Three spin-½ fermions in a harmonic trap with a dimple, in one dimension

Three spin-½ fermions (ħ = m = 1) move in the continuum on the whole line, in the potential v(x) = 0.125x² − 2 exp(−(x − 0.25)²/0.25). They have the softened dipolar repulsion w(r) = 0.5/(r² + 1)^(3/2). E is the lowest doublet, and E′ the lowest quartet.

Bounds, including those on v, orbital energies and Onsager's cost, are rounded outwards (lower ones down, upper ones up). Gaps and the percentage recovered come from the printed numbers.

Cutting the line at ±7 with Neumann conditions can only lower E, and v ≥ 6.124 outside. With one, two or three particles out there, their repulsion dropped and the rest bounded as below, the energy is at least −0.994 + 6.124 = 5.130, −0.654 + 2 × 6.124 = 11.594 or 3 × 6.124 = 18.372. So a lower bound for |x| < 7 holds on the whole line, up to 5.130.

Inside the cuts, orbitals 1 to 6 have energies of at least −0.654, 0.643, 1.076, 1.637, 2.125, 2.646. Dropping w gives E ≥ −2 × 0.654 + 0.643 = −0.665.

Onsager: w is positive definite, so the three particles with countercharges 0.6, 1.2 and 0.8 at −1.25, 0 and 1 have energy ≥ 0, self-terms included. In place of their repulsion, v gains 0.6w(|x + 1.25|) + 1.2w(|x|) + 0.8w(|x − 1|), at a cost of ½(3 + 0.6² + 1.2² + 0.8²)w(0) + 0.96w(1) + 0.72w(1.25) + 0.48w(2.25) ≤ 1.634. The new levels inside the cuts give E ≥ 2 × 0.058 + 1.027 − 1.634 = −0.491, recovering 32% of w's effect (about 0.541).

A preliminary trial state gives E ≤ −0.12. Bazley's inequality w ≥ P[P(w + c)⁻¹P]⁻¹P − c holds for any projection P and shift c > 0. If P keeps the orbital products with energy under the cutoff −0.12 + 3c, all others stay at or above −0.12, and a finite matrix gives the bound. Projected singly, the pairs in the orbitals (1,1,2), even or odd under exchange, would trade means for harmonic means:
pair | number | ⟨w⟩ | 1/⟨1/(w + 0.2)⟩ − 0.2
(1,1) even | 1 | 0.321 | 0.272
(1,2) odd | 1.5 | 0.147 − 0.045 ≈ 0.102 | 0.081
(1,2) even | 0.5 | 0.147 + 0.045 ≈ 0.192 | 0.137
First order is about −0.665 + 0.321 + 1.5 × 0.102 + 0.5 × 0.192 ≈ −0.095. The cutoff 0.48 keeps three doublets and gives −0.194. The best trial state's main configurations in the first eight orbitals have these uncertified weights.
orbitals | energy | in that matrix's lowest state | in the best trial state
(1,1,2) | −2 × 0.654 + 0.643 = −0.665 | 0.9851 | 0.9721
(1,1,4) | −2 × 0.654 + 1.637 = 0.329 | 0.0093 | 0.0141
(1,1,3) | −2 × 0.654 + 1.076 = −0.232 | 0.0056 | 0.0076
(1,2,3) | −0.654 + 0.643 + 1.076 = 1.065 | left out | 0.0043
(1,1,6) | −2 × 0.654 + 2.646 = 1.338 | left out | 0.0006
(1,2,5) | −0.654 + 0.643 + 2.125 = 2.114 | left out | 0.0004
all others | – | under 0.0005 | 0.0009

Rayleigh–Ritz with walls at ±7 gives upper bounds, and gaps are relative to w's effect, 0.541.
c | cutoff | Neumann states | lower | upper | gap | time
0.2 | 0.48 | 3 | −0.194 | −0.111 | 15% | 30 ms
0.5 | 1.38 | 8 | −0.152 | −0.120 | 5.9% | 30 ms
1 | 2.88 | 25 | −0.135 | −0.122 | 2.4% | 30 ms
2 | 5.88 | 126 | −0.1263 | −0.1239 | 0.44% | 50 ms
3 | 8.88 | 371 | −0.12499 | −0.12432 | 0.12% | 0.12 s
5 | 14.88 | 1359 | −0.124565 | −0.124468 | 0.018% | 1.1 s
At the fixed cutoff 8.88, c = 0.15 gives −0.13067, c = 1.5 gives −0.12557, c = 3 gives −0.12499 and c = 3.3 gives only the omitted states' 8.88 − 3 × 3.3 = −1.02. Altogether −0.124565 ≤ E ≤ −0.124468.

The same method encloses the other state.
state | bound without w (inside the cuts) | main orbitals and weight | lower | upper | minus E
lowest quartet | 1.065 | (1,2,3), 99% | 1.274317 | 1.274331 | [1.398785, 1.398896]

Other repulsions give:
w | E | E′ − E
0.05/(r² + 1)^(3/2) | [−0.60695, −0.60692] | [1.69514, 1.69519]
0.125/(r² + 1)^(3/2) | [−0.52311, −0.52304] | [1.64350, 1.64358]
0.25/(r² + 1)^(3/2) | [−0.38654, −0.38632] | [1.55934, 1.55966]
0.75/(r² + 1)^(3/2) | [0.1217, 0.1228] | [1.24728, 1.24893]